Casimir inequalities for the spin-(½, 5/2, 5/2) Heisenberg diamond chain with bonds between its nodes

Each cell n ∈ ℤ has spins aₙ, bₙ and cₙ of lengths ½, 5/2 and 5/2 (ħ = 1), and

H = Σₙ [4 (aₙ·bₙ + aₙ·cₙ + bₙ·aₙ₊₁ + cₙ·aₙ₊₁) − 2 bₙ·cₙ + aₙ·aₙ₊₁].

Bound the ground-state energy per cell, e, in exact rationals by adding angular momenta.

Bounds are rounded outwards (lower ones down, upper ones up), but a fraction's decimal after ≈ is rounded to the nearest. The gap and percentages come from the printed bounds, and the one after “at most” is rounded up.

Averaged over n, let x = ⟨aₙ·bₙ + aₙ·cₙ + bₙ·aₙ₊₁ + cₙ·aₙ₊₁⟩/4, y = ⟨bₙ·cₙ⟩ and z = ⟨aₙ·aₙ₊₁⟩, so that e = 16x − 2y + z. A block here is two groups of spins, with one coupling inside each and one between them. The pairs in a group of total length A add up to [A(A + 1) − Σs(s + 1)]/2, and groups of lengths A ≥ B have a scalar product in [−B(A + 1), AB]. A block's lowest level, averaged over its images under the lattice's symmetries, is a linear inequality on the means, and a linear program combines these.

Single bonds give x ≥ −7/4, y ≤ 25/4 and z ≥ −3/4, so e ≥ −28 − 25/2 − 3/4 = −165/4 = −41.25.

Blocks of three spins:
- a₁·(b₁ + c₁) ≥ −½×(5 + 1), so x ≥ −3/2 (the last optimum had −7/4).
- With a₁ + a₂ of length 0 or 1, 2 b₁·(a₁ + a₂) + 7 a₁·a₂ is at least 0 − 21/4 = −21/4 or −7 + 7/4 = −21/4, so 4x + 7z ≥ −21/4 (was −49/4).
Then e = (108/7)x + (1/7)(4x + 7z) − 2y ≥ −162/7 − 3/4 − 25/2 = −1019/28 ≈ −36.3929. An optimal point is x = −3/2, y = 25/4, z = 3/28.

Blocks of four spins:
- a₂·(b₁ + c₁ + b₂) ≥ −½×(15/2 + 1), so x ≥ −17/12 (was −3/2).
- With a₁ + a₂ of length 0 or 1, (a₁ + a₂)·(b₁ + c₁) + 6 a₁·a₂ is at least 0 − 9/2 = −9/2 or −6 + 3/2 = −9/2, so 2x + 3z ≥ −9/4 (was −75/28).
Then e = (46/3)x + (1/3)(2x + 3z) − 2y ≥ −391/18 − 3/4 − 25/2 = −1259/36 ≈ −34.9722. An optimal point is x = −17/12, y = 25/4, z = 7/36.

Blocks of five spins:
- a₂·(b₁ + c₁ + b₂ + c₂) ≥ −½×(10 + 1), so x ≥ −11/8 (was −17/12).
Then e = (46/3)x + (1/3)(2x + 3z) − 2y ≥ −253/12 − 3/4 − 25/2 = −103/3 ≈ −34.3333. An optimal point is x = −11/8, y = 25/4, z = 1/6. Such blocks of six gain nothing in x, y and z alone.

Bring in the uncoupled p = ⟨bₙ·cₙ₊₁ + cₙ·bₙ₊₁⟩/2, q = ⟨bₙ·bₙ₊₁ + cₙ·cₙ₊₁⟩/2 and r = ⟨aₙ·bₙ₊₁ + aₙ·cₙ₊₁ + bₙ·aₙ₊₂ + cₙ·aₙ₊₂⟩/4, which must cancel in the end:
- Of the 11 choices of length for a₁ + b₁ + c₁ + b₂ + c₂, 21 a₂·(a₁ + b₁ + c₁ + b₂ + c₂) + a₁·b₁ + a₁·c₁ + a₁·b₂ + a₁·c₂ + b₁·c₁ + b₁·b₂ + b₁·c₂ + c₁·b₂ + c₁·c₂ + b₂·c₂ is least at 19/2 and 21/2, the first giving −441/4 + 32 = −313/4, so 86x + 2y + 21z + 2p + 2q + 2r ≥ −313/4.
- With a₁ + b₁ + c₁ of length ½, 3/2, 5/2, 7/2, 9/2 or 11/2, −11 b₂·(a₁ + b₁ + c₁) + 5 (a₁·b₁ + a₁·c₁ + b₁·c₁) is at least −115/2, −155/2, −185/2, −205/2, −215/2 or −215/2, so 10x + 5y − 11p − 11q − 11r ≥ −215/2.
Then e = (130/11)x + (1/21)(86x + 2y + 21z + 2p + 2q + 2r) + (2/231)(10x + 5y − 11p − 11q − 11r) − (494/231)y ≥ −65/4 − 313/84 − 215/231 − 6175/462 = −377/11 ≈ −34.2727. An optimal point is x = −11/8, y = 25/4, z = 5/22, p = 25/4, q = 25/4, r = −25/22.

Bring in the uncoupled t = ⟨bₙ·cₙ₊₂ + cₙ·bₙ₊₂⟩/2, which must cancel in the end:
- Of the 11 choices of length for b₁ + c₁ + b₂ + c₂, 20 a₂·(b₁ + c₁ + b₂ + c₂) + b₁·c₁ + b₁·b₂ + b₁·c₂ + c₁·b₂ + c₁·c₂ + b₂·c₂ is least at 9 and 10, the first giving −100 + 55/2 = −145/2, so 40x + y + p + q ≥ −145/4.
- With c₁ + a₂ + b₂ + c₂ of length 0, 1, 2, 3, 4, 5, 6, 7 or 8, −16 b₃·(c₁ + a₂ + b₂ + c₂) + 5 (c₁·a₂ + c₁·b₂ + c₁·c₂ + a₂·b₂ + a₂·c₂ + b₂·c₂) is at least −135/2, −205/2, −265/2, −315/2, −355/2, −385/2, −405/2, −415/2 or −415/2, so 15x + 5y − 11p − 11q − 16r − 16t ≥ −415/2.
- With c₁ + b₃ of length 0, 1, 2, 3, 4 or 5, −2 b₂·(c₁ + b₃) + c₁·b₃ is at least −35/4, −51/4, −63/4, −71/4, −75/4 or −75/4, so −2p − 2q + t ≥ −75/4.
Then e = (905/168)x + (1/21)(86x + 2y + 21z + 2p + 2q + 2r) + (9/56)(40x + y + p + q) + (1/168)(15x + 5y − 11p − 11q − 16r − 16t) − (16/7)y + (2/21)(−2p − 2q + t) ≥ −9955/1344 − 313/84 − 1305/224 − 415/336 − 100/7 − 25/14 = −2193/64 ≈ −34.2656. An optimal point is x = −11/8, y = 25/4, z = 15/64, p = 25/4, q = 25/4, r = −155/128, t = 25/4.

All two-group blocks of up to six among seven consecutive spins (ordered a₁, b₁, c₁, a₂, …), with 9 unknowns, give e ≥ −34.2627 from 8 inequalities, a separate certificate that is not printed. The uncoupled p, q, r and t were picked with hindsight, by trying subsets of the means in this program's certificate.

From above, take products of blocks in which two groups at full length are coupled to their least total spin. The projection theorem gives the moments, and a bond between blocks has their product. Periods of 1, 2 and 3 cells were searched.
- Single spins, repeated every cell: point a₁ up and b₁, c₁ down. Then x = −5/4, y = 25/4 and z = 1/4, so e ≤ −129/4 = −32.25.
- Pairs: nothing lower was found.
- Up to four spins, repeated every three cells: couple b₁ + c₁ + b₂ (spin 15/2) with a₂ to total spin 7, pointing down, so that, for example, ⟨b₁·a₂⟩ = −17/12, ⟨bᶻ₁⟩ = −119/48 and ⟨aᶻ₂⟩ = 7/16; likewise c₂ + b₃ + c₃ with a₃, pointing down; point a₁ up. Then x = (−4×119/96 − 6×17/12 − 2×833/768)/12 = −6001/4608, y = (2×25/4 + 14161/2304)/3 = 42961/6912 and z = (2×7/32 + 49/256)/3 = 161/768, so e ≤ −228497/6912 ≈ −33.0580.

Numerically, weighted clusters of 7 spins certify e ≥ −34.253 (0.1 s for the best cluster tried), and a matrix-product state of bond dimension 16 certifies e ≤ −34.226 (1 s). The gap between the rational bounds −34.2627 (from all two-group blocks) and −228497/6912 is 1.20, about 3.5% of |e| ≈ 34.226. By the numerical bounds, the rational lower bound's own error is at most 4% of that gap.

The matrix-product state has x = −1.37211, y = 6.25000, z = 0.22777, p = 6.19321, q = 6.19321, r = −1.12834 and t = 6.13401 (uncertified). Its excess over −2193/64, which includes its own error, is the sum of each inequality's slack times its multiplier:

inequality | slack | multiplier | product
x ≥ −11/8 | 0.00289 | 905/168 | 0.0156
86x + 2y + 21z + 2p + 2q + 2r ≥ −313/4 | 0.04787 | 1/21 | 0.0023
40x + y + p + q ≥ −145/4 | 0.00202 | 9/56 | 0.0003
15x + 5y − 11p − 11q − 16r − 16t ≥ −415/2 | 1.82701 | 1/168 | 0.0109
y ≤ 25/4 | 0.00000 | 16/7 | 0.0000
−2p − 2q + t ≥ −75/4 | 0.11117 | 2/21 | 0.0106

These products, from the rounded means, add up to 0.0397.